The band edge of a layered potential

(a) A particle on the line has H = −d²/dx² + V (ħ²/2m = 1). V is periodic, and each period has layers of widths w = (1/4, 1/4, 1/2, 1/2, 1/4) and heights h = (0, 2, 0, 4, 8). Enclose the bottom E₀ of the spectrum.
(b) As in (a), with h = (0, 2, 0, 6, 8).
(c) As in (a), with h = (0, 2, 0, 10, 8).

Bounds are rounded outwards (lower ones down, upper ones up), the free gap is rounded down, and the rank-one test's sum is rounded up. Percentages come from the rounded numbers as printed.

(a) The bottom belongs to a periodic function, and H ≥ V + W′ − W² for any W. The mean of V is μ = (1/2 + 2 + 2)/(7/4) = 18/7, an upper bound. With W′ = μ − V, W passes the interfaces at 0, 9/14, 11/14, 29/14, 19/14, 0 plus a constant, so centring it gives E₀ ≥ 18/7 − (29/28)² = 1175/784 > 1.4987.

On one period −d²/dx² ≥ Δ(1 − |1⟩⟨1|), with Δ ≤ 4π²/(Σw)², the free gap, and |1⟩ the normalized constant. By Cauchy–Schwarz, H ≥ E if E < Δ and Σw/(h + Δ − E) ≤ Σw/Δ. Here 64π²/49 > 25/2 = Δ, and E = 51/25 passes the rank-one test: 25/1046 + 25/1246 + 25/523 + 25/723 + 25/1846 ≤ 0.13989 ≤ 7/50. So E₀ ≥ 51/25 = 2.04.

For an upper bound let g be periodic with mean zero and g″ = V − μ, so that ∫Vg = −∫g′². At depth t in each layer, the first-order correction is
  g = −1/8 + 8t/7 − 9t²/7: ∫g′² = 139/784, ∫g² = 683/752640
  g = 9/112 + t/2 − 2t²/7: ∫g′² = 109/2352, ∫g² = 3707/752640
  g = 3/16 + 5t/14 − 9t²/7: ∫g′² = 43/392, ∫g² = 5843/376320
  g = 5/112 − 13t/14 + 5t²/7: ∫g′² = 31/168, ∫g² = 293/25088
  g = −27/112 − 3t/14 + 19t²/7: ∫g′² = 31/336, ∫g² = 2881/250880
In all ∫g′² = 205/336, ∫g² = 4787/107520 and ∫(V − μ)g² = 1597/47040. So 1 + g gives E₀ ≤ 18/7 + (−205/336 + 1597/47040)/(7/4 + 4787/107520) < 2.2504.

So 2.0400 ≤ E₀ ≤ 2.2504, a gap of 65% of the depth below V's mean (0.324). Numerically (uncertified) E₀ ≈ 2.24728. On the same scale the lower bounds 1.4987 and 2.0400 miss it by 231% and 64%, and the upper bounds 2.5715 and 2.2504 by 100% and 0.96%.

(b) The mean of V is μ = (1/2 + 3 + 2)/(7/4) = 22/7, an upper bound. With W′ = μ − V, W passes the interfaces at 0, 11/14, 15/14, 37/14, 17/14, 0 plus a constant, so centring it gives E₀ ≥ 22/7 − (37/28)² = 1095/784 > 1.396.

Here 64π²/49 > 25/2 = Δ, and E = 12/5 passes the rank-one test: 5/202 + 5/242 + 5/101 + 5/161 + 5/362 ≤ 0.13979 ≤ 7/50. So E₀ ≥ 12/5 = 2.4.

At depth t in each layer, the first-order correction is
  g = −11/112 + 19t/14 − 11t²/7: ∫g′² = 577/2352, ∫g² = 401/250880
  g = 1/7 + 4t/7 − 4t²/7: ∫g′² = 1/21, ∫g² = 493/47040
  g = 1/4 + 2t/7 − 11t²/7: ∫g′² = 67/294, ∫g² = 83/3920
  g = 10t²/7 − 9t/7: ∫g′² = 73/294, ∫g² = 19/784
  g = −2/7 + t/7 + 17t²/7: ∫g′² = 403/2352, ∫g² = 193/15360
In all ∫g′² = 79/84, ∫g² = 269/3840 and ∫(V − μ)g² = 157/3360. So 1 + g gives E₀ ≤ 22/7 + (−79/84 + 157/3360)/(7/4 + 269/3840) < 2.652.

So 2.400 ≤ E₀ ≤ 2.652, a gap of 51% of the depth below V's mean (0.496). Numerically (uncertified) E₀ ≈ 2.6471. On the same scale the lower bounds 1.396 and 2.400 miss it by 252% and 50%, and the upper bounds 3.143 and 2.652 by 100% and 0.99%.

(c) The mean of V is μ = (1/2 + 5 + 2)/(7/4) = 30/7, an upper bound. With W′ = μ − V, W passes the interfaces at 0, 15/14, 23/14, 53/14, 13/14, 0 plus a constant, so centring it gives E₀ ≥ 30/7 − (53/28)² = 551/784 > 0.7028.

Here 64π²/49 > 25/2 = Δ, and E = 23/8 passes the rank-one test: 2/77 + 2/93 + 4/77 + 4/157 + 2/141 ≤ 0.13909 ≤ 7/50. So E₀ ≥ 23/8 = 2.875.

At depth t in each layer, the first-order correction is
  g = −5/112 + 25t/14 − 15t²/7: ∫g′² = 325/784, ∫g² = 985/150528
  g = 15/56 + 5t/7 − 8t²/7: ∫g′² = 31/588, ∫g² = 5273/188160
  g = 3/8 + t/7 − 15t²/7: ∫g′² = 61/98, ∫g² = 691/18816
  g = −5/56 − 2t + 20t²/7: ∫g′² = 74/147, ∫g² = 417/6272
  g = −3/8 + 6t/7 + 13t²/7: ∫g′² = 1069/2352, ∫g² = 3869/250880
In all ∫g′² = 43/21, ∫g² = 2059/13440 and ∫(V − μ)g² = 883/4704. So 1 + (4/5)g gives E₀ ≤ 30/7 + (−344/175 + 883/7350)/(7/4 + 2059/21000) < 3.2871.

So 2.8750 ≤ E₀ ≤ 3.2871, a gap of 41% of the depth below V's mean (1.01). Numerically (uncertified) E₀ ≈ 3.27900. On the same scale the lower bounds 0.7028 and 2.8750 miss it by 255% and 40%, and the upper bounds 4.2858 and 3.2871 by 100% and 0.80%.